Local energies for the quantum Fredrickson–Andersen model on a square pyramid

The bonds ⟨ij⟩ are 1–2, 1–4, 1–5, 2–3, 2–5, 3–4, 3–5, 4–5. Each site is 0 or 1 (excited, at energy δ), and at least one is excited. A site flips with amplitude −g times its number of excited neighbours. Enclose the lowest eigenvalue E₀ for
  (a) g = 1; δ = 4
  (b) g = 2 on site 5 and 1 elsewhere; δ = 8 on site 5 and 2 elsewhere
  (c) g = 3; δ = 8

Bounds are rounded outwards (lower ones down, upper ones up). Percentages come from the rounded numbers as printed.

(a) No off-diagonal element is positive, so by Perron–Frobenius some ground state is nonnegative and has every symmetry. Up to the site permutations (1 2 3 4) and (1 3), the amplitudes (with their weights) are ψ₁ on 10000 (4), ψ₂ on 00001 (1), ψ₃ on 11000 (4), ψ₄ on 10100 (2), ψ₅ on 10001 (4), ψ₆ on 11100 (4), ψ₇ on 11001 (4), ψ₈ on 10101 (2), ψ₉ on 11110 (1), ψ₁₀ on 11101 (4), ψ₁₁ on 11111 (1). The weight w counts the configurations that share an amplitude. H is symmetric for the squared norm Σ wψ², and ⟨H⟩ = Σ wψ(Hψ)/Σ wψ². On the amplitudes, H acts as
  (Hψ)₁ = 4ψ₁ − 2ψ₃ − ψ₅
  (Hψ)₂ = 4ψ₂ − 4ψ₅
  (Hψ)₃ = −2ψ₁ + 8ψ₃ − 2ψ₆ − 2ψ₇
  (Hψ)₄ = 8ψ₄ − 4ψ₆ − 2ψ₈
  (Hψ)₅ = −ψ₁ − ψ₂ + 8ψ₅ − 4ψ₇ − ψ₈
  (Hψ)₆ = −2ψ₃ − 2ψ₄ + 12ψ₆ − 2ψ₉ − 3ψ₁₀
  (Hψ)₇ = −2ψ₃ − 4ψ₅ + 12ψ₇ − 4ψ₁₀
  (Hψ)₈ = −2ψ₄ − 2ψ₅ + 12ψ₈ − 6ψ₁₀
  (Hψ)₉ = −8ψ₆ + 16ψ₉ − 4ψ₁₁
  (Hψ)₁₀ = −3ψ₆ − 4ψ₇ − 3ψ₈ + 16ψ₁₀ − 3ψ₁₁
  (Hψ)₁₁ = −4ψ₉ − 12ψ₁₀ + 20ψ₁₁
The row sums are 1, 0, 2, 2, 1, 3, 2, 2, 4, 3, 4, so E₀ ≥ 0 (Gershgorin).

For any positive ψ, the lowest level is a weighted average of the entry-by-entry ratios Hψ/ψ, as the overlap of ψ with that nonnegative ground state shows. So the least ratio is a lower bound (Barta), while ⟨H⟩ is an upper bound. ψ = (3, 4, 3, 2, 3, 2, 3, 2, 2, 2, 2) gives Hψ = (3, 4, 8, 4, 3, 4, 10, 2, 8, 2, 8), with ratios of about 1, 1, 2.67, 2, 1, 2, 3.33, 1, 4, 1, 4. The least gives E₀ ≥ 1, and ⟨H⟩ = (36 + 16 + 96 + 16 + 36 + 32 + 120 + 8 + 16 + 16 + 16)/(36 + 16 + 36 + 8 + 36 + 16 + 36 + 8 + 4 + 16 + 4) = 17/9 ≤ 1.8889.

ψ = (13, 20, 9, 7, 12, 7, 9, 8, 6, 7, 6) gives Hψ = (22, 32, 14, 12, 19, 19, 14, 16, 16, 13, 12), with ratios of about 1.69, 1.6, 1.56, 1.71, 1.58, 2.71, 1.56, 2, 2.67, 1.86, 2. The least gives E₀ ≥ 14/9 ≥ 1.5555, and ⟨H⟩ = (1144 + 640 + 504 + 168 + 912 + 532 + 504 + 256 + 96 + 364 + 72)/(676 + 400 + 324 + 98 + 576 + 196 + 324 + 128 + 36 + 196 + 36) = 2596/1495 ≤ 1.7365.

Hence 1.5555 ≤ E₀ ≤ 1.7365, a gap of 8.0% of the trial energy's depth below the best unsymmetrized configuration (at 4). Numerically (uncertified) E₀ ≈ 1.7157, so the lower bound has 89% of the slack.

(b) Now
  (Hψ)₁ = 2ψ₁ − 2ψ₃ − 2ψ₅
  (Hψ)₂ = 8ψ₂ − 4ψ₅
  (Hψ)₃ = −2ψ₁ + 4ψ₃ − 2ψ₆ − 4ψ₇
  (Hψ)₄ = 4ψ₄ − 4ψ₆ − 4ψ₈
  (Hψ)₅ = −2ψ₁ − ψ₂ + 10ψ₅ − 4ψ₇ − ψ₈
  (Hψ)₆ = −2ψ₃ − 2ψ₄ + 6ψ₆ − 2ψ₉ − 6ψ₁₀
  (Hψ)₇ = −4ψ₃ − 4ψ₅ + 12ψ₇ − 4ψ₁₀
  (Hψ)₈ = −4ψ₄ − 2ψ₅ + 12ψ₈ − 6ψ₁₀
  (Hψ)₉ = −8ψ₆ + 8ψ₉ − 8ψ₁₁
  (Hψ)₁₀ = −6ψ₆ − 4ψ₇ − 3ψ₈ + 14ψ₁₀ − 3ψ₁₁
  (Hψ)₁₁ = −8ψ₉ − 12ψ₁₀ + 16ψ₁₁
The row sums are −2, 4, −4, −4, 2, −6, 0, 0, −8, −2, −4, so E₀ ≥ −8.

ψ = (2, 1, 3, 4, 2, 4, 2, 3, 5, 3, 4) gives Hψ = (−6, 0, −8, −12, 4, −18, −8, −2, −24, −11, −12), with ratios of about −3, 0, −2.67, −3, 2, −4.5, −4, −0.67, −4.8, −3.67, −3. The least gives E₀ ≥ −24/5 = −4.8, and ⟨H⟩ = (−48 − 96 − 96 + 32 − 288 − 64 − 12 − 120 − 132 − 48)/(16 + 1 + 36 + 32 + 16 + 64 + 16 + 18 + 25 + 36 + 16) = −218/69 ≤ −3.1594.

ψ = (4, 2, 7, 11, 3, 13, 5, 7, 18, 9, 13) gives Hψ = (−12, 4, −26, −36, −7, −48, −16, −20, −64, −32, −44), with ratios of about −3, 2, −3.71, −3.27, −2.33, −3.69, −3.2, −2.86, −3.56, −3.56, −3.38. The least gives E₀ ≥ −26/7 ≥ −3.7143, and ⟨H⟩ = (−192 + 8 − 728 − 792 − 84 − 2496 − 320 − 280 − 1152 − 1152 − 572)/(64 + 4 + 196 + 242 + 36 + 676 + 100 + 98 + 324 + 324 + 169) = −7760/2233 ≤ −3.4751.

Hence −3.7143 ≤ E₀ ≤ −3.4751, a gap of 4.4% of the trial energy's depth below the best unsymmetrized configuration (at 2). Numerically E₀ ≈ −3.4906, so the lower bound has 94% of the slack.

(c) Now
  (Hψ)₁ = 8ψ₁ − 6ψ₃ − 3ψ₅
  (Hψ)₂ = 8ψ₂ − 12ψ₅
  (Hψ)₃ = −6ψ₁ + 16ψ₃ − 6ψ₆ − 6ψ₇
  (Hψ)₄ = 16ψ₄ − 12ψ₆ − 6ψ₈
  (Hψ)₅ = −3ψ₁ − 3ψ₂ + 16ψ₅ − 12ψ₇ − 3ψ₈
  (Hψ)₆ = −6ψ₃ − 6ψ₄ + 24ψ₆ − 6ψ₉ − 9ψ₁₀
  (Hψ)₇ = −6ψ₃ − 12ψ₅ + 24ψ₇ − 12ψ₁₀
  (Hψ)₈ = −6ψ₄ − 6ψ₅ + 24ψ₈ − 18ψ₁₀
  (Hψ)₉ = −24ψ₆ + 32ψ₉ − 12ψ₁₁
  (Hψ)₁₀ = −9ψ₆ − 12ψ₇ − 9ψ₈ + 32ψ₁₀ − 9ψ₁₁
  (Hψ)₁₁ = −12ψ₉ − 36ψ₁₀ + 40ψ₁₁
The row sums are −1, −4, −2, −2, −5, −3, −6, −6, −4, −7, −8, so E₀ ≥ −8.

ψ = (3, 5, 4, 5, 6, 5, 6, 6, 5, 6, 6) gives Hψ = (−18, −32, −20, −16, −18, −18, −24, −30, −32, −33, −36), with ratios −6, −6.4, −5, −3.2, −3, −3.6, −4, −5, −6.4, −5.5, −6. The least gives E₀ ≥ −32/5 = −6.4, and ⟨H⟩ = (−216 − 160 − 320 − 160 − 432 − 360 − 576 − 360 − 160 − 792 − 216)/(36 + 25 + 64 + 50 + 144 + 100 + 144 + 72 + 25 + 144 + 36) = −67/15 ≤ −4.4666.

ψ = (8, 12, 10, 12, 13, 12, 14, 15, 13, 15, 16) gives Hψ = (−35, −60, −44, −42, −65, −57, −60, −60, −64, −75, −56), with ratios of about −4.375, −5, −4.4, −3.5, −5, −4.75, −4.29, −4, −4.92, −5, −3.5. The least gives E₀ ≥ −5, and ⟨H⟩ = (−1120 − 720 − 1760 − 1008 − 3380 − 2736 − 3360 − 1800 − 832 − 4500 − 896)/(256 + 144 + 400 + 288 + 676 + 576 + 784 + 450 + 169 + 900 + 256) ≤ −4.5135.

Hence −5 ≤ E₀ ≤ −4.5135, a gap of 3.9% of the trial energy's depth below the best unsymmetrized configuration (at 8). Numerically E₀ ≈ −4.5225, so the lower bound has 98% of the slack.